Γ₈⊗t₂ Jahn–Teller model: lowest level of a sector

An electronic quartet is coupled to three degenerate vibrations aᵢ through Hermitian 4×4 matrices with ΓᵢΓₖ + ΓₖΓᵢ = 2δᵢₖ. Their number of quanta, N = Σaᵢ†aᵢ, has no cut-off, and in units of one quantum
H = N + ΣᵢΓᵢ(aᵢ + aᵢ†).
Enclose the lowest energy E among the states that H connects to a state with no quanta.

Bounds are rounded outwards (lower ones down, upper ones up). Gaps, misses and percentage errors come from the printed numbers.

With A = ΣΓᵢaᵢ, anticommutation gives AA† + A†A = 2N + 3. So repeated A† generates a chain from N = 0, along which A†A takes the values 0, 3, 2, 5, 4, …. In this chain d(n) = ⟨n|H|n⟩ and β(n) = ⟨n−1|H|n⟩², counting sites from 0.
d(2j) = 2j, β(2j) = 2j.
d(2j+1) = 2j + 1, β(2j+1) = 2j+3.
Thus d = 0, 1, 2, 3, 4, 5, 6, 7, … and β = 0, 3, 2, 5, 4, 7, 6, 9, ….

For any weight q > 0, a link can lower the energy by at most qψ(n)² + (β/q)ψ(n−1)², by a completed square. So H ≥ diag R, with R(n) = d(n) − q(n) − β(n+1)/q(n+1) and q(0) = 0. The weights q(2j) = 2j and q(2j+1) = 0.625(2j+3) give
R(2j) = 2j − 2j − 1.6 = −1.6,
R(2j+1) = 2j + 1 − 0.625(2j+3) − 1 = 0.75j − 1.875.
So R = −1.6, −1.875, −1.6, −1.125, −1.6, … and E ≥ R(1) = −1.875.

Now keep sites 0 to 7 exact. For the tail, q(2j) = 0.625(2j) and q(2j+1) = 0.625(2j+3) give
R(2j) = 2j − 0.625(2j) − 1.6 = 0.75j − 1.6,
R(2j+1) = 2j + 1 − 0.625(2j+3) − 1.6 = 0.75j − 2.475.
Beyond site 7, R(n) ≥ R(9) = 0.525 ≥ x = −1.664, so there the pivots of H − x, eliminated inwards by p(n) = d(n) − x − β(n+1)/p(n+1), are at least q(n). From q(8) = 5, rounding down:
p(7): 8.664 − 8/5 → 7.064
p(6): 7.664 − 9/7.064 → 6.389
p(5): 6.664 − 6/6.389 → 5.724
p(4): 5.664 − 7/5.724 → 4.441
p(3): 4.664 − 4/4.441 → 3.763
p(2): 3.664 − 5/3.763 → 2.335
p(1): 2.664 − 2/2.335 → 1.807
p(0): 1.664 − 3/1.807 → 0.003
All are positive, so E ≥ −1.664. The state ψ = (50, −48, 29, −17, 8, −4, 1) has Σψ² = 6015 and Σdψ² = 2304 + 1682 + 867 + 256 + 80 + 6 = 5195, and the links subtract 2(2400√3 + 1392√2 + 493√5 + 136√4 + 32√7 + 4√6) ≥ 15188.7, so ⟨H⟩ ≤ (5195 − 15188.7)/6015 ≤ −1.661.

The coupling lowers the level by S = d(0) − E ≈ 1.66. Each row is a separate certificate, whose pivots keep more digits than the worked ones.
last site kept | lower (pivots) | upper (chain cut there) | gap/S | time
1 | −2.06 | −1.30 | 0.46 | 3 ms
2 | −1.73 (tail) | −1.52 | 0.13 | 3 ms
4 | −1.667 | −1.653 | 0.0084 | 3 ms
6 | −1.66231 | −1.66186 | 2.7e-4 | 5 ms
8 | −1.6621589 | −1.6621513 | 4.6e-6 | 5 ms
10 | −1.662156364 | −1.662156283 | 4.9e-8 | 7 ms
(tail): set by the least R further out.

The bound −1.875 misses by 13% of S, of which 92.2% is ⟨R⟩ − R(1) and 7.8% the dropped squares. Uncertified, ⟨N⟩ ≈ 0.865.

Second-order perturbation theory about site 0 gives 0 − 3/1 ≈ −3.000, which is too low by 81% of S. Fourth order adds (3/1²)(3/1 − 2/2) ≈ 6.000, and the sum, 3.000, is too high by 281% of S.

With the couplings scaled by λ, new round weights, and the miss and S taken from each row's upper bound:
λ | bound from the least R | E | its miss/S
0.25 | −0.2500 | [−0.1692, −0.1691] | 48%
0.5 | −0.6250 | [−0.5624, −0.5623] | 11%
1.5 | −3.500 | [−3.097, −3.096] | 13%
2 | −5.400 | [−4.924, −4.923] | 9.7%
3 | −10.700 | [−9.970, −9.969] | 7.3%